Which solvable potential comes closest to an attractive power law?

In the continuum in three dimensions, H = −∇² + V(r) (ħ = 1, mass ½), with V(r) = −1/r^(4/3). With n radial nodes, bound the levels (n = 1, ℓ = 2), (n = 2, ℓ = 1), (n = 0, ℓ = 4) and (n = 0, ℓ = 6) by pointwise comparison with solvable potentials. Errors, in brackets, are relative to the binding energy.

Bounds are rounded outwards (lower ones down, upper ones up). Errors and the gap come from the printed numbers.

Let U be V plus the centrifugal term. If U − W ≥ c everywhere, min–max puts each level above c plus W's level, and U − W ≤ c puts it below. Each c is proved in interval arithmetic, for rounded parameters. Only some of the forms tried are listed. On each side the last is the best, leaving aside any that barely improves on a simpler one. Errors are measured from the middle of the node count's interval.

For n = 1, ℓ = 2, U = −1/r^(4/3) + 6/r², and a validated node count gives −0.0007940 < E < −0.0007939.
- The Eckart form, W = s(s − 1)α²/sinh²(αr) − bα coth(αr), has the level −b²/(2n + 2s)² − α²(n + s)² if b > 2α(n + s)². With α = 0.0056, s = 2.47 and b = 0.273: W = 0.000113865024/sinh²(0.0056r) − 0.0015288 coth(0.0056r) and U − W ≥ 0.0011128, tightest at r ≈ 150. Adding −(0.273/6.94)² − 0.019432² ≈ −0.0019250 gives E ≥ −0.000813 (2.4%).
- The Coulomb form, W = s(s − 1)/r² − b/r, has the level −b²/(2n + 2s)². With s = 3 and b = 0.272: W = 6/r² − 0.272/r and U − W ≤ 0.0005773, tightest at r ≈ 120. Adding −(0.272/8)² ≈ −0.0011560 gives E ≤ −0.000578 (27%).
- Eckart, with α = 0.003, s = 3 and b = 0.293: W = 0.000054/sinh²(0.003r) − 0.000879 coth(0.003r) and U − W ≤ 0.0008812, tightest at r ≈ 100 and ∞. Adding −(0.293/8)² − 0.012² ≈ −0.0014854 gives E ≤ −0.000604 (24%).
- From above, the search found no gain from moving s away from 3 in the Coulomb form.
The gap is 26%. This is how far the two best curves lie from U:
r | 26 | 92 | 140 | 180 | 240
probability inside r | 2% | 15% | 54% | 83% | 98%
Eckart, below | 0.000021 | 0.000021 | 2×10⁻⁷ | 0.000006 | 0.000037
Eckart, above | 0.002554 | 0.000006 | 0.000025 | 0.000065 | 0.000111

For n = 2, ℓ = 1, U = −1/r^(4/3) + 2/r², and a validated node count gives −0.001047 < E < −0.001046.
- Eckart, with α = 0.0093, s = 1.51 and b = 0.367: W = 0.000066605949/sinh²(0.0093r) − 0.0034131 coth(0.0093r) and U − W ≥ 0.002646, tightest at r ≈ 120. Adding −(0.367/7.02)² − 0.032643² ≈ −0.003799 gives E ≥ −0.00116 (11%).
- Coulomb, with s = 2 and b = 0.273: W = 2/r² − 0.273/r and U − W ≤ 0.000586, tightest at r ≈ 120. Adding −(0.273/8)² ≈ −0.001165 gives E ≤ −0.00057 (46%).

For n = 0, ℓ = 4, U = −1/r^(4/3) + 20/r², and a validated node count gives −0.000255588 < E < −0.000255587.
- Eckart, with α = 0.0019, s = 4.3 and b = 0.178: W = 0.0000512259/sinh²(0.0019r) − 0.0003382 coth(0.0019r) and U − W ≥ 0.000238881, tightest at r ≈ 140 and 310. Adding −(0.178/8.6)² − 0.00817² ≈ −0.000495143 gives E ≥ −0.00025627 (0.27%).
- The oscillator form, W = s(s − 1)/r² + b²r², has the level b(4n + 2s + 1). With s = 5 and b = 0.0000598: W = 20/r² + 0.00000000357604r² and U − W ≤ −0.0008196, tightest at r ≈ 300. Adding 0.0000598·11 ≈ 0.0006578 gives E ≤ −0.000161 (37%).
- Coulomb, with s = 5 and b = 0.218: W = 20/r² − 0.218/r and U − W ≤ 0.0002383, tightest at r ≈ 230. Adding −(0.218/10)² ≈ −0.0004752 gives E ≤ −0.000236 (7.7%).

For n = 0, ℓ = 6, U = −1/r^(4/3) + 42/r², and a validated node count gives −0.0000650884 < E < −0.0000650883.
- Eckart, with α = 0.00069, s = 6.03 and b = 0.126: W = 0.00001444054149/sinh²(0.00069r) − 0.00008694 coth(0.00069r) and U − W ≥ 0.0000612939, tightest at r ≈ 440 and 770. Adding −(0.126/12.06)² − 0.0041607² ≈ −0.0001264671 gives E ≥ −0.000065174 (0.13%).
- Coulomb, with s = 7 and b = 0.156: W = 42/r² − 0.156/r and U − W ≤ 0.00006247, tightest at r ≈ 620. Adding −(0.156/14)² ≈ −0.00012416 gives E ≤ −0.0000616 (5.4%).

By these comparisons, the step from (n = 2, ℓ = 1) up to (n = 1, ℓ = 2) is between −0.00025 and 0.00056, which leaves their order open.